The anatomy of a DQG certificate for OF, (9e, 6o)

The bond length is set to 1.32 Å. H is the Coulomb Hamiltonian of 9 electrons in the 6 natural orbitals of a ²B₁ CASSCF/def2-SVP solution, with 4 inner orbitals (4 a₁) kept full. This finite model is defined by its integrals in double precision, and its lower bounds say nothing about the continuum.

Orbitals (C2v labels; main atomic weights):
1 (b₂): π; F 2p 77%, O 2p 23%
2 (b₂): π*; O 2p 77%, F 2p 23%
3 (b₁): F 2pπ
4 (a₁): σ; F 2p 58%, O 2p 41%
5 (b₁): O 2pπ
6 (a₁): σ*; O 2p 51%, F 2p 35%

The determinant Φ with occupations |222210⟩ and unpaired spins up lies at −173.9664 hartree. E is H's lowest doublet eigenvalue, in millihartree (mEh) from there, and −E will be called the correlation energy. Which spin and symmetry blocks of the D, Q and G conditions carry the lower bound, and which squares hold its slack?

Energy bounds are rounded outwards (lower ones down, upper ones up). The gaps and percentages that follow come from the printed numbers, except the channels' shares in Φ and Ψ, which are rounded to add up to 100%.

⟨H⟩ is linear in the one- and two-electron density matrices (the moments), so its minimum under conditions that every state obeys is a lower bound, here certified in interval arithmetic. The minimizing moments are called the optimum. With annihilators a, occupations n = a†a and their total N, ⟨B†B⟩ ≥ 0 for any linear combination B of monomials aa (D), a†a† (Q) or a†a (G). For aaa (T1) or a†aa (T2), the three-electron terms cancel in ⟨B†B + BB†⟩ ≥ 0. T2′ is ⟨B†B + CC†⟩ ≥ 0, where C is of type a†aa and B adds single annihilators to it. The moments are averaged over the doublet (Φ's and Ψ's below, too), and obey the sum rules ⟨S²⟩ = 3/4 and ⟨X(N − 9)⟩ = 0 for X = 1 or a†a. So the 9 electrons form 12 singlet and 24 triplet pairs, and the 3 holes 3/2 and 3/2. The singlet operators are P(p,q) = (a_p↑a_q↓ + a_q↑a_p↓)/√2, P(p,p) = a_p↑a_p↓ and C(p,q) = (a†_p↑a_q↑ + a†_p↓a_q↓)/√2, and the triplets are represented by R(p,q) = a_p↑a_q↑ and M(p,q) = a†_p↑a_q↓. Each condition thus splits into a singlet and a triplet channel, which are matrices with a row for each operator.

Full CI (18 ²B₁ functions) gives a state Ψ with the leading weights |222210⟩ 0.958, |222012⟩ 0.024, |221121⟩ 0.013, |222111⟩ 0.0016, |221022⟩ 0.0012, |202212⟩ 0.0011 and occupations 2.000, 1.998, 1.985, 1.935, 1.015, 0.068. Another doublet lies only about 3.3 mEh higher, so an optimum may resemble a mixture of states more than Ψ. Ψ proves E ≤ −64.868 and is numerically exact, so a lower bound's gap to that is its own slack. DQG gives E ≥ −68.95 in 0.04 s, a gap of 4.082 mEh, or 6.3% of the correlation energy.

The multipliers found write H − L = Σ w B†B, with L the bound and w ≥ 0 in mEh, up to the sum rules and the spin average. So in Φ the squares add up to −L = 68.95 mEh. These are the largest, with the leading terms of each normalized B (all such details are uncertified).
block | terms of B that annihilate Φ | its other terms | w | ⟨B†B⟩ in Φ | product
G singlet A₁ | 0.78 C(4,6) − 0.35 C(1,2) − 0.35 C(3,5) + … | −0.21 C(5,5) + 0.16 C(6,4) + 0.15 C(3,3) − 0.13 C(5,3) − 0.12 C(2,2) + … | 1449 | 0.032 | 46.4
G triplet A₁ | 0.93 M(4,6) − 0.26 M(4,4) + … | −0.15 M(6,4) + 0.06 M(5,5) + 0.04 M(5,3) | 166 | 0.025 | 4.15
Q singlet A₁ | 0.81 P†(4,4) − 0.54 P†(5,5) − 0.14 P†(3,3) + … | 0.12 P†(6,6) | 236 | 0.014 | 3.30
Q singlet A₁ | 0.58 P†(2,2) + 0.55 P†(1,2) + 0.46 P†(5,5) + … | 0.09 P†(6,6) | 333 | 0.0078 | 2.60
That is 82% of the sum.

In Ψ they add up to the gap, and the bound would be exact if every B annihilated Ψ. These are the largest there.
block | terms of B that annihilate Φ | its other terms | w | ⟨B†B⟩ in Ψ | product
G singlet A₁ | 0.78 C(4,6) − 0.35 C(1,2) − 0.35 C(3,5) + … | −0.21 C(5,5) + 0.16 C(6,4) + 0.15 C(3,3) − 0.13 C(5,3) − 0.12 C(2,2) + … | 1449 | 0.00062 | 0.898
G singlet B₁ | 0.75 C(3,4) − 0.64 C(5,6) − 0.11 C(3,6) + … | 0.06 C(5,4) − 0.03 C(6,5) | 381 | 0.0017 | 0.648
Q triplet A₁ | 1.00 R†(4,6) + … | none above 0.01 | 667 | 0.00059 | 0.394
Q singlet B₁ | 0.72 P†(3,4) − 0.61 P†(4,5) − 0.33 P†(3,6) | −0.04 P†(5,6) | 245 | 0.0014 | 0.343
That is 56% of the sum.

Each channel's share of those two sums, over all its squares before rounding, and the bound without it:
channel | rows | in Φ | in Ψ | E ≥ without it | factor on the gap
D singlet | 21 | 4% | 4% | −69.38 | ×1.11
D triplet | 15 | < 1% | < 1% | −68.95 | ×1.00
Q singlet | 21 | 17% | 32% | −109.6 | ×11.0
Q triplet | 15 | 2% | 13% | −74.93 | ×2.46
G singlet | 36 | 70% | 41% | −150.0 | ×20.9
G triplet | 36 | 7% | 10% | −69.39 | ×1.11

Without the G singlet, the optimum violates G, for example on orbitals 3 [F 2pπ], 4 [σ], 5 [O 2pπ] and 6 [σ*]. Take B₁ = a†₆↓a₄↓, B₂ = a†₅↑a₃↑ and B₃ = a†₄↑a₆↑.
rounded mean of | Ψ | optimum
B₁†B₁ = n₄↓(1−n₆↓) = n₄↓ − n₄↓n₆↓ | 0.965 | 0.921
B₂†B₂ = n₃↑(1−n₅↑) = n₃↑ − n₃↑n₅↑ | 0.492 | 0.430
B₃†B₃ = (1−n₄↑)n₆↑ = n₆↑ − n₄↑n₆↑ | 0.032 | 0.077
B₁†B₂ = a†₄↓a₆↓a†₅↑a₃↑ = −a†₄↓a†₅↑a₆↓a₃↑ | −0.006 | −0.006
B₁†B₃ = a†₄↓a₆↓a†₄↑a₆↑ = a†₄↑a†₄↓a₆↓a₆↑ | −0.151 | −0.264
B₂†B₃ = a†₃↑a₅↑a†₄↑a₆↑ = a†₃↑a†₄↑a₆↑a₅↑ | 0.036 | 0.126
For B = B₁ − B₂ + 3B₃, the last column gives ⟨B†B⟩ = 0.921 + 0.430 + 9×0.077 + 2×0.006 − 6×0.264 − 6×0.126 = −0.284, against 0.635 in Ψ.

Without the Q singlet, the optimum violates Q, for example on orbital 5 [O 2pπ]. For B = a†₅↑a†₅↓, B†B = (1−n₅↑)(1−n₅↓) = 1 − n₅↑ − n₅↓ + n₅↑n₅↓ has the rounded mean 0.000 in Ψ, but −0.093 in that optimum.

Without the Q triplet, the optimum violates Q, for example on orbitals 1 [π], 2 [π*], 3 [F 2pπ] and 5 [O 2pπ]. Take B₁ = a†₂↑a†₅↑ and B₂ = a†₁↑a†₃↑.
rounded mean of | Ψ | optimum
B₁†B₁ = (1−n₂↑)(1−n₅↑) = 1 − n₂↑ − n₅↑ + n₂↑n₅↑ | 0.001 | 0.003
B₂†B₂ = (1−n₁↑)(1−n₃↑) = 1 − n₁↑ − n₃↑ + n₁↑n₃↑ | 0.000 | 0.000
B₁†B₂ = a₅↑a₂↑a†₁↑a†₃↑ = a†₁↑a†₃↑a₅↑a₂↑ | 0.000 | −0.020
In the last column B₂ has a mean square of about zero, which by Cauchy–Schwarz leaves no room for such a cross term. For B = B₁ + B₂, ⟨B†B⟩ = 0.003 + 0.000 − 2×0.020 = −0.037, against 0.001 in Ψ.

Without the G triplet, the optimum violates G, for example on orbitals 4 [σ] and 6 [σ*]. Take B₁ = a†₄↑a₄↓ and B₂ = a†₆↑a₆↓.
rounded mean of | Ψ | optimum
B₁†B₁ = (1−n₄↑)n₄↓ = n₄↓ − n₄↑n₄↓ | 0.007 | 0.004
B₂†B₂ = (1−n₆↑)n₆↓ = n₆↓ − n₆↑n₆↓ | 0.007 | 0.002
B₁†B₂ = a†₄↓a₄↑a†₆↑a₆↓ = a†₄↓a†₆↑a₆↓a₄↑ | −0.006 | −0.010
In the last column the cross term's size exceeds the Cauchy–Schwarz limit √(0.004×0.002) = 0.003. For B = B₁ + B₂, ⟨B†B⟩ = 0.004 + 0.002 − 2×0.010 = −0.014, against 0.002 in Ψ.

Without the D singlet, the optimum violates D, for example on orbitals 4 [σ], 5 [O 2pπ] and 6 [σ*]. Take B₁ = a₄↓a₄↑, B₂ = a₅↓a₅↑ and B₃ = a₆↓a₆↑.
rounded mean of | Ψ | optimum
B₁†B₁ = n₄↑n₄↓ | 0.960 | 0.957
B₂†B₂ = n₅↑n₅↓ | 0.015 | 0.041
B₃†B₃ = n₆↑n₆↓ | 0.027 | 0.031
B₁†B₂ = a†₄↑a†₄↓a₅↓a₅↑ | 0.000 | 0.006
B₁†B₃ = a†₄↑a†₄↓a₆↓a₆↑ | −0.151 | −0.157
B₂†B₃ = a†₅↑a†₅↓a₆↓a₆↑ | 0.000 | −0.037
For B = B₁ + 3B₂ + 5B₃, the last column gives ⟨B†B⟩ = 0.957 + 9×0.041 + 25×0.031 + 6×0.006 − 10×0.157 − 30×0.037 = −0.543, against 0.260 in Ψ.

Dropping a single symmetry block of G gives these lower bounds, and factors on the gap.
symmetry | rows | singlet | triplet
A₁ | 12 | −149.8 (×20.8) | −69.39 (×1.11)
A₂ | 8 | −68.95 (×1.00) | −68.95 (×1.00)
B₁ | 8 | −70.51 (×1.38) | −69.06 (×1.03)
B₂ | 8 | −70.35 (×1.34) | −68.99 (×1.01)

Adding three-index channels to DQG, one at a time:
added | rows | E ≥ | gap closed | seconds
T1 doublet | 70 | −67.52 | 35% | 0.06
T1 quartet | 20 | −68.95 | 0% | 0.04
T2′ doublet | 222 | −65.101 | 94% | 0.2
T2′ quartet | 90 | −66.94 | 49% | 0.1
all four | 402 | −65.101 | 94% | 0.4